Temple and Schur bounds for Fe₄ as a square with coupled diagonals

All 4 sites are Fe³⁺ (s = 5/2). H = Σ J Sᵢ·Sⱼ over 6 bonds (model values, cm⁻¹):
J = 55 on 3–4
J = 50 on 1–4
J = 26 on 1–3, 2–4
J = 20 on 1–2, 2–3
Bound E(S), the lowest energy of total spin S, and find the ground state's spin.

Bounds are rounded outwards (lower ones down, upper ones up), and the squared elements w and the terms of Schur's sum are rounded up. Errors and differences come from the printed numbers.

With S(…) summing spins, H is H₀ = 26 S₁·S₃ + 50 S(1,3)·S₄ + 20 S(1,3,4)·S₂ plus V = 6 S₂·S₄ + 5 S₃·S₄. If S(1,3) and S(1,3,4) have spins a and b, H₀ has Kambe's levels ε = −12 a(a+1) + 15 b(b+1) + 10 S(S+1) − 533.75. Piece by piece,
  5 S₄·S(2,3) ≥ −5×(5/2)×(5 + 1) = −75
  S₂·S₄ ≥ −(5/2)×(5/2 + 1) = −8.75
Pairs in several pieces get their full J: 5 + 1 = 6 on 2–4. So V ≥ −75 − 8.75 = −83.75.

By Weyl, a sector's nth level is at least its nth ε − 83.75; ρ is this bound for n = 2. Its first Kambe state has ⟨H⟩ = η ≥ E, where each bond of V adds J × projection factors × the dot product of the groups it joins. V's squared elements w to other states follow from 6j symbols, and only nonzero ones are listed. Temple gives E ≥ η − Σw/(ρ − η) if η < ρ. The Schur complement gives E ≥ L if L < ρ and Σ w/(ε − 83.75 − L) ≤ η − L.

S = 0, 6 multiplets: (a, b) = (5, 5/2) at ε = −762.5, (4, 5/2) at −642.5, (3, 5/2) at −546.5, (2, 5/2) at −474.5, …
  η = −762.5 + 6×(−5/7)×(−35/4) + 5×(1/2)×(−15) = −762.5, and ρ = −726.25.
  To (4, 5/2) at −642.5: w = 5²×275/144 < 47.744
  Temple: E ≥ −762.5 − 47.744/36.25 ≥ −763.818.
  Schur: L = −763.773 works, as 47.744/37.523 ≤ 1.2724 ≤ 1.273.

S = 1, 15 multiplets: (a, b) = (5, 5/2) at ε = −742.5, (4, 3/2) at −697.5, (5, 7/2) at −637.5, (4, 5/2) at −622.5, …
  η = −742.5 + 6×(−5/7)×(−31/4) + 5×(1/2)×(−15) = −10455/14, between −746.7858 and −746.7857, and ρ = −781.25.
  To (5, 7/2) at −637.5: w = 6²×150/49 < 110.3
  To (4, 5/2) at −622.5: w = 5²×275/144 < 47.75
  Temple fails, as η ≥ ρ.
  Schur: L = −781.251 works, as 110.3/60.001 + 47.75/75.001 ≤ 1.8384 + 0.6367 = 2.4751 ≤ 34.4652. Only L < ρ stops L from rising, although V doesn't couple the first state to the second.

S = 2, 21 multiplets: (a, b) = (5, 5/2) at ε = −702.5, (4, 3/2) at −657.5, (3, 1/2) at −606.5, (5, 7/2) at −597.5, …
  η = −702.5 + 6×(−5/7)×(−23/4) + 5×(1/2)×(−15) = −10015/14, between −715.3572 and −715.3571, and ρ = −741.25.
  To (5, 7/2) at −597.5: w = 6²×405/49 < 297.6
  To (4, 5/2) at −582.5: w = 5²×275/144 < 47.75
  Temple fails, as η ≥ ρ.
  Schur: L = −741.251 works, as 297.6/60.001 + 47.75/75.001 ≤ 4.96 + 0.6367 = 5.5967 ≤ 25.8938. Only L < ρ stops L from rising, although V doesn't couple the first state to the second.

Diagonalization certifies −762.96760 ≤ E(0) ≤ −762.96759. Errors from that upper end, relative to η − E ≈ −762.5 + 762.96759 = 0.46759, with Schur and Ritz keeping the lowest Kambe states exactly:
  Weyl: ≥ −846.25 (17811%)
  Temple: ≥ −763.818 (182%)
  1 state: ≥ −763.773 (172%), ≤ −762.5 (100%)
  2 states: ≥ −762.9692 (0.34%), ≤ −762.9636 (0.85%)
  3 states: ≥ −762.96760 (<0.01%), ≤ −762.96756 (<0.01%)
With the true second level, about −661.48, in place of ρ, Temple's formula would give −762.5 − 47.744/101.02 ≈ −762.9726, an error of 1.1%.

For other spins Weyl gives E(3) ≥ −726.25 from (5, 5/2), E(4) ≥ −646.25 from (5, 5/2), E(5) ≥ −546.25 from (5, 5/2), and no less for the rest. That leaves S = 0 and 1 open. With every sector diagonalized, E(0) ≤ −762.96759 and any other spin has E ≥ −748.438, so 0 is lowest, by at least 14.52959 cm⁻¹.